Two qubits with ZZ coupling, and one mode with rotating-wave coupling

With Pauli matrices X, Y, Z and an untruncated oscillator a, in units of a's quantum,
H = 0.25(Z₁ + Z₂) + 0.25Z₁Z₂ + a†a + [(0.5(X₁ − X₂) − 0.5i(Y₁ − Y₂))a† + h.c.].
Bound the ground energy E from below, by sums of squares and by constraints on the ground state's moments.

Bounds are rounded outwards (lower ones down, upper ones up). Gaps and percentages come from the printed numbers.

H is real and commutes with Z₁Z₂(−1)^(a†a) and the relabelling (2 → 1, 1 → 2, a → −a). A Ritz state with up to 2 quanta gives E ≤ −1.42740968, which is S ≈ 1.18 below the uncoupled level at −0.250. Dropping the square A†A with A = 0.5(X₁ − X₂) − 0.5i(Y₁ − Y₂) + a leaves −1 − 0.25(Z₁ + Z₂) + 0.5(X₁X₂ + Y₁Y₂) + 0.25Z₁Z₂, so E ≥ −2.2500, a gap of 0.70 S.

Any other squares A†A may be dropped too, if what remains acts on the qubits alone. Letting A combine a, a† and qubit operators of the same symmetry gives −1.5796, closing 81% of that gap. Further terms in A, the best pair first, with the runners-up in brackets:
Z₁Z₂a and Z₁Z₂a†: −1.4764, 94% closed (in their place, the pair with X₁X₂a would reach about −1.5090 and that with Y₁Y₂a −1.5090).
(Z₁a + Z₂a) and (Z₁a† + Z₂a†): −1.42740969, 99.999999% closed (in their place, the pair with (i(X₁Y₂a + Y₁X₂a)) would reach about −1.47634040 and that with X₁X₂a −1.47634055).

Pruned and rounded, such a certificate is H = R + Σ Qᵢⱼvᵢ†vⱼ, with Q positive semidefinite and given by its lower triangle:
v = (X₁ − X₂, i(Y₁ − Y₂), X₁Z₂ − Z₁X₂, i(Y₁Z₂ − Z₁Y₂), a, a†, Z₁Z₂a, Z₁Z₂a†),
Q = [0.143; −0.065, 0.143; −0.002, −0.073, 0.143; −0.073, −0.002, −0.065, 0.143; 0.216, −0.216, 0.032, −0.032, 0.469; 0.034, 0.034, −0.032, −0.032, 0, 0.031; −0.032, 0.032, −0.216, 0.216, 0.026, 0, 0.469; −0.032, −0.032, 0.034, 0.034, 0, −0.026, 0, 0.031].
Expanding reproduces H's terms with oscillators, here up to adjoints and relabelling:
X₁a: 0.216 + 0.034 + 0.216 + 0.034 = 0.5
iY₁a: 0.216 + 0.034 + 0.216 + 0.034 = 0.5
a†a: 0.469 + 0.031 + 0.469 + 0.031 = 1
X₁Z₂a: 0.032 − 0.032 + 0.032 − 0.032 = 0
iY₁Z₂a: 0.032 − 0.032 + 0.032 − 0.032 = 0
Z₁Z₂a†a: 2·0.026 − 2·0.026 = 0
What remains is R = −1.206 − 0.002(Z₁ + Z₂) + 0.28(X₁X₂ + Y₁Y₂) − 0.282Z₁Z₂, whose lowest eigenvalue gives E ≥ −1.492. This short version closes 92% of the first gap.

Allowing every A that is linear in the oscillator is the same as minimizing ⟨H⟩ over moments of degree 2 with all ⟨A†A⟩ ≥ 0, and gives −1.42740969. An eigenstate also has ⟨[H, O]⟩ = 0.
A ground state has ⟨O†[H, O]⟩ ≥ 0 as well, since O cannot lower its energy. One case limits the fourth moment:
O = a²: ⟨X₁a†²a − X₂a†²a − i(Y₁a†²a − Y₂a†²a) + 2a†²a²⟩ ≤ 0.

With O running over the products whose commutator fits the degree, and ⟨Oᵢ†[H, Oⱼ]⟩ a positive matrix, these constraints leave the bound at −1.42740969, a gap of 8.5e-9 S, both at degree 2 (19 moments, 20 ms) and at degree 4 (44 moments, 70 ms). The solver's residuals are bounded with the ground state's ‖aᵏψ‖ ≤ 2ᵏ, which follows from taking those powers for O. Maximizing ⟨H⟩ under all the constraints gives E ≤ −1.337 with no trial state.

With ⟨H⟩ held below the Ritz bound, the squares and commutators of degree 4, with the limits on fourth moments, enclose these moments of the equal mixture of ground states:
moment | optimum with squares of degree 2 (uncertified) | proved
⟨Z₁⟩ | 0.014 | [0.0141, 0.0142]
⟨Z₁Z₂⟩ | −0.100 | [−0.1001, −0.1000]
⟨X₁a⟩ | −0.599 | [−0.5989, −0.5988]
⟨iY₁a⟩ | −0.599 | [−0.5989, −0.5988]
⟨a²⟩ | within 1e-4 of 0 | [−0.0001, 0.0001]
⟨a†a⟩ | 0.986 | [0.9858, 0.9860]